Casimir bounds for a Heisenberg magnet on an open chain of ten sites

Site i has spin sᵢ and spin vector Sᵢ (ħ = 1). Enclose the lowest eigenvalue E₀ of
  (a) H = S₁·S₂ + S₂·S₃ + S₃·S₄ + S₄·S₅ + S₅·S₆ + S₆·S₇ + S₇·S₈ + S₈·S₉ + S₉·S₁₀, with all spins 3/2
  (b) H = S₁·S₂ + S₂·S₃ + S₃·S₄ + S₄·S₅ + S₅·S₆ + S₆·S₇ + S₇·S₈ + S₈·S₉ + S₉·S₁₀, with all spins 1
  (c) H = S₁·S₂ + S₂·S₃ + S₃·S₄ + S₄·S₅ + S₅·S₆ + S₆·S₇ + S₇·S₈ + S₈·S₉ + S₉·S₁₀, with spin 1 on sites 1, 3, 8 and 10; 1/2 on sites 2, 4, 5, 6, 7 and 9
  (d) H = 3S₁·S₂ + 3S₂·S₃ + S₃·S₄ + 2S₄·S₅ + 3S₅·S₆ + 2S₆·S₇ + S₇·S₈ + 3S₈·S₉ + 3S₉·S₁₀, with spin 1/2 on sites 1, 2, 5, 6, 9 and 10; 3/2 on sites 3, 4, 7 and 8

Bounds are rounded outwards (lower ones down, upper ones up). Percentages come from the rounded numbers as printed.

(a) Giving each term its own lowest eigenvalue, E₀ ≥ −135/4. Larger blocks can do better, and the addition of angular momenta solves some of them.

If the spins of two groups of sites add up to p ≥ q, the scalar product of their spin vectors is at least −q(p + 1). Allowing stars (a site with some of its neighbours), write H as the sum of the left sides in
  S₁·S₂ ≥ −(3/2)·(5/2) = −15/4
  S₃·(S₂ + S₄) ≥ −(3/2)·4 = −6
  S₅·(S₄ + S₆) ≥ −6
  S₇·(S₆ + S₈) ≥ −6
  S₉·(S₈ + S₁₀) ≥ −6
So E₀ ≥ −111/4 = −27.75.

For an upper bound, take the state with
  S₂ and S₁ + S₃ (spin 3) coupled to spin 3/2 down, with scalar product −6 and ⟨S₁ᶻ⟩ = ⟨S₃ᶻ⟩ = −6/5, ⟨S₂ᶻ⟩ = 9/10
  S₄ + S₆ (spin 3) and S₅ coupled to spin 3/2 up, with scalar product −6 and ⟨S₄ᶻ⟩ = ⟨S₆ᶻ⟩ = 6/5, ⟨S₅ᶻ⟩ = −9/10
  S₉ and S₈ + S₁₀ (spin 3) coupled to spin 3/2 up, with scalar product −6 and ⟨S₈ᶻ⟩ = ⟨S₁₀ᶻ⟩ = 6/5, ⟨S₉ᶻ⟩ = −9/10
  S₇ᶻ = −3/2
In a group of sites at its largest spin p, Sᵢ acts as sᵢ/p times the group's spin, and an inner bond gives sᵢsⱼ. The moments follow from a rule: if spins p and q are coupled to total spin S with Sᶻ = S, the first has the mean z component [S(S+1) + p(p+1) − q(q+1)]/(2S + 2). A bond between separate factors of the state gives ⟨Sᵢᶻ⟩⟨Sⱼᶻ⟩. This gives ⟨H⟩ = −3 − 3 + (−6/5)·(6/5) − 3 − 3 + (6/5)·(−3/2) + (−3/2)·(6/5) − 3 − 3 = −23.04.

Hence −27.75 ≤ E₀ ≤ −23.04, a gap of 20% of the trial energy's depth below the spectrum's mean (at 0).

(b) Term by term, E₀ ≥ −18.

Allowing stars, write H as the sum of the left sides in
  S₁·S₂ ≥ −1·2 = −2
  S₃·(S₂ + S₄) ≥ −1·3 = −3
  S₅·(S₄ + S₆) ≥ −3
  S₇·(S₆ + S₈) ≥ −3
  S₉·(S₈ + S₁₀) ≥ −3
So E₀ ≥ −14.

For an upper bound, take the state with
  S₂ and S₁ + S₃ (spin 2) coupled to spin 1 down, with scalar product −3 and ⟨S₁ᶻ⟩ = ⟨S₃ᶻ⟩ = −3/4, ⟨S₂ᶻ⟩ = 1/2
  S₅ and S₄ + S₆ (spin 2) coupled to spin 1 up, with scalar product −3 and ⟨S₄ᶻ⟩ = ⟨S₆ᶻ⟩ = 3/4, ⟨S₅ᶻ⟩ = −1/2
  S₈ + S₁₀ (spin 2) and S₉ coupled to spin 1 up, with scalar product −3 and ⟨S₈ᶻ⟩ = ⟨S₁₀ᶻ⟩ = 3/4, ⟨S₉ᶻ⟩ = −1/2
  S₇ᶻ = −1
This gives ⟨H⟩ = −3/2 − 3/2 + (−3/4)·(3/4) − 3/2 − 3/2 + (3/4)·(−1) + (−1)·(3/4) − 3/2 − 3/2 = −177/16 = −11.0625.

Hence −14 ≤ E₀ ≤ −11.0625, a gap of 27% of the trial energy's depth below the spectrum's mean (at 0).

(c) Term by term, E₀ ≥ −33/4.

Allowing stars, write H as the sum of the left sides in
  S₃·S₄ ≥ −(1/2)·2 = −1
  S₂·(S₁ + S₃) ≥ −(1/2)·3 = −3/2
  S₅·(S₄ + S₆) ≥ −1
  S₇·(S₆ + S₈) ≥ −(1/2)·(5/2) = −5/4
  S₉·(S₈ + S₁₀) ≥ −3/2
So E₀ ≥ −25/4 = −6.25.

For an upper bound, take the state with
  S₁ + S₃ (spin 2) and S₂ + S₄ (spin 1) coupled to spin 1 up, with scalar product −3 and ⟨S₁ᶻ⟩ = ⟨S₃ᶻ⟩ = 3/4, ⟨S₂ᶻ⟩ = ⟨S₄ᶻ⟩ = −1/4
  S₈ + S₁₀ (spin 2) and S₇ + S₉ (spin 1) coupled to spin 1 up, with scalar product −3 and ⟨S₇ᶻ⟩ = ⟨S₉ᶻ⟩ = −1/4, ⟨S₈ᶻ⟩ = ⟨S₁₀ᶻ⟩ = 3/4
  the singlet S₅·S₆ = −3/4
This gives ⟨H⟩ = −3/4 − 3/4 − 3/4 − 3/4 − 3/4 − 3/4 − 3/4 = −21/4 = −5.25.

Hence −6.25 ≤ E₀ ≤ −5.25, a gap of 19% of the trial energy's depth below the spectrum's mean (at 0). Numerically (uncertified) E₀ ≈ −5.8645, so the upper bound has 61% of the slack.

(d) Term by term, E₀ ≥ −107/4.

Allowing stars, write H as the sum of the left sides in
  S₁·S₂ ≥ −(1/2)·(3/2) = −3/4
  2S₂·(S₁ + S₃) ≥ −2·(1/2)·3 = −3
  S₃·(S₂ + S₄) ≥ −(3/2)·3 = −9/2
  2S₅·(S₄ + S₆) ≥ −3
  S₆·(S₅ + S₇) ≥ −3/2
  S₇·(S₆ + S₈) ≥ −9/2
  3S₉·(S₈ + S₁₀) ≥ −3·(1/2)·3 = −9/2
The shared terms add up: 1 + 2 = 3 for S₁·S₂; 2 + 1 = 3 for S₂·S₃, S₅·S₆; 1 + 1 = 2 for S₆·S₇. So E₀ ≥ −87/4 = −21.75.

For an upper bound, take the state with
  S₂ + S₄ (spin 2) and S₁ + S₃ + S₅ (spin 5/2) coupled to spin 1/2 up, with scalar product −7 and ⟨S₁ᶻ⟩ = ⟨S₅ᶻ⟩ = 7/30, ⟨S₂ᶻ⟩ = −1/6, ⟨S₃ᶻ⟩ = 7/10, ⟨S₄ᶻ⟩ = −1/2
  S₇ + S₉ (spin 2) and S₆ + S₈ + S₁₀ (spin 5/2) coupled to spin 1/2 down, with scalar product −7 and ⟨S₆ᶻ⟩ = ⟨S₁₀ᶻ⟩ = −7/30, ⟨S₇ᶻ⟩ = 1/2, ⟨S₈ᶻ⟩ = −7/10, ⟨S₉ᶻ⟩ = 1/6
This gives ⟨H⟩ = 3·(−7/20) + 3·(−21/20) − 63/20 + 2·(−21/20) + 3·(7/30)·(−7/30) + 2·(−21/20) − 63/20 + 3·(−21/20) + 3·(−7/20) = −5719/300 ≤ −19.0633.

Hence −21.75 ≤ E₀ ≤ −19.0633, a gap of 14% of the trial energy's depth below the spectrum's mean (at 0). Numerically E₀ ≈ −20.5217, so the upper bound has 54% of the slack.